The dipole polarizability of a confined Coulomb centre, in three dimensions

One particle moves in the 3D continuum with H = −½∇² + V and V = 3/(1 − r)² − 3/(r(1 − r)) for r < 1, with a hard wall at r = 1. The positive function ψ = (1 − r)³ solves Hψ = Eψ with E = 0, and so is the ground state. For W = r cos θ, bound α = 2⟨Wψ|(H − E)⁻¹|Wψ⟩/⟨ψ|ψ⟩ from both sides, using only averages in ψ. Bounds are rounded outwards. Widths are taken from the printed bounds; other table entries, intermediate steps and diagnostics use unrounded values.

As an exception, percentages come from the printed numbers.

The density ψ² has ⟨r⟩ = 3/10, ⟨r²⟩ = 6/55, ⟨r³⟩ = 1/22 and ⟨r⁴⟩ = 3/143. With u = rψ′/ψ, ⟨u²⟩ = 18/5, ⟨u²r⟩ = 9/5 and ⟨u²r²⟩ = 54/55, and by parts ⟨2urᵏ⟩ = −(k + 3)⟨rᵏ⟩. The angular factor Y = cos θ has mean square 1/3, and −r²∇²Y = 2Y.

For a trial response Fψ, the energy above E is ½⟨|∇F|²⟩, so Hylleraas's principle reads α ≥ ⟨4FW − |∇F|²⟩. With F = f(r)Y this is (1/3)⟨4fr − f′² − 2f²/r²⟩. The best multiple of r gives Kirkwood's α ≥ (1/3)×(12/55)²/3 = 16/3025 ≈ 0.005289. Adding r² gives the matrix [3, 6/5; 6/5, 36/55] and source v = (12/55, 1/11), so f = 17r/264 + r²/48 and α ≥ (1/3)×(463/29040) = 463/87120 ≈ 0.0053145.

From above, take any flow J that carries the induced charge, −∇·(ψ²J) = 2ψ²W. Then ⟨4FW − |∇F|²⟩ = ⟨|J|² − |J − ∇F|²⟩, so α ≤ ⟨|J|²⟩ (Thomson's principle), with no need for a gap. For J = aY r̂ + br∇Y, any a(r) fixes 2b = 2r² + ra′ + (2 + 2u)a, and α ≤ (1/3)⟨a² + 2b²⟩. A purely angular flow gives α ≤ (2/3)⟨r⁴⟩ = 2/143 ≈ 0.01399. For a = c, the bound is (1/6)[12/143 − 2×(36/55)c + Bc²], with B = 4×(18/5) − 6 = 42/5. At c = 6/77 it is α ≤ 302/55055 ≈ 0.005486. Two terms have B = [42/5, 18/5; 18/5, 102/55] and the source 3v, so a = 39/440 − r/40 and α ≤ 3431/629200 ≈ 0.0054530.

With n terms on each side (powers 1, 2, 3, 4, … in f, and one lower in a):
n | ms | α ≥ | α ≤ | width/α
1 | 1 | 0.00528 | 0.00549 | 3.9%
2 | 2 | 0.00531 | 0.00546 | 2.8%
3 | 2 | 61/11440 | 61/11440 | 0

The bounds meet, so J = ∇F and α is exact. Kirkwood's value, 16/3025, is 0.80% too low. Read backwards with the last row, Unsöld's α ≤ 2⟨W²⟩/Δ limits the gap Δ from E to this channel's spectrum to at most 13.64.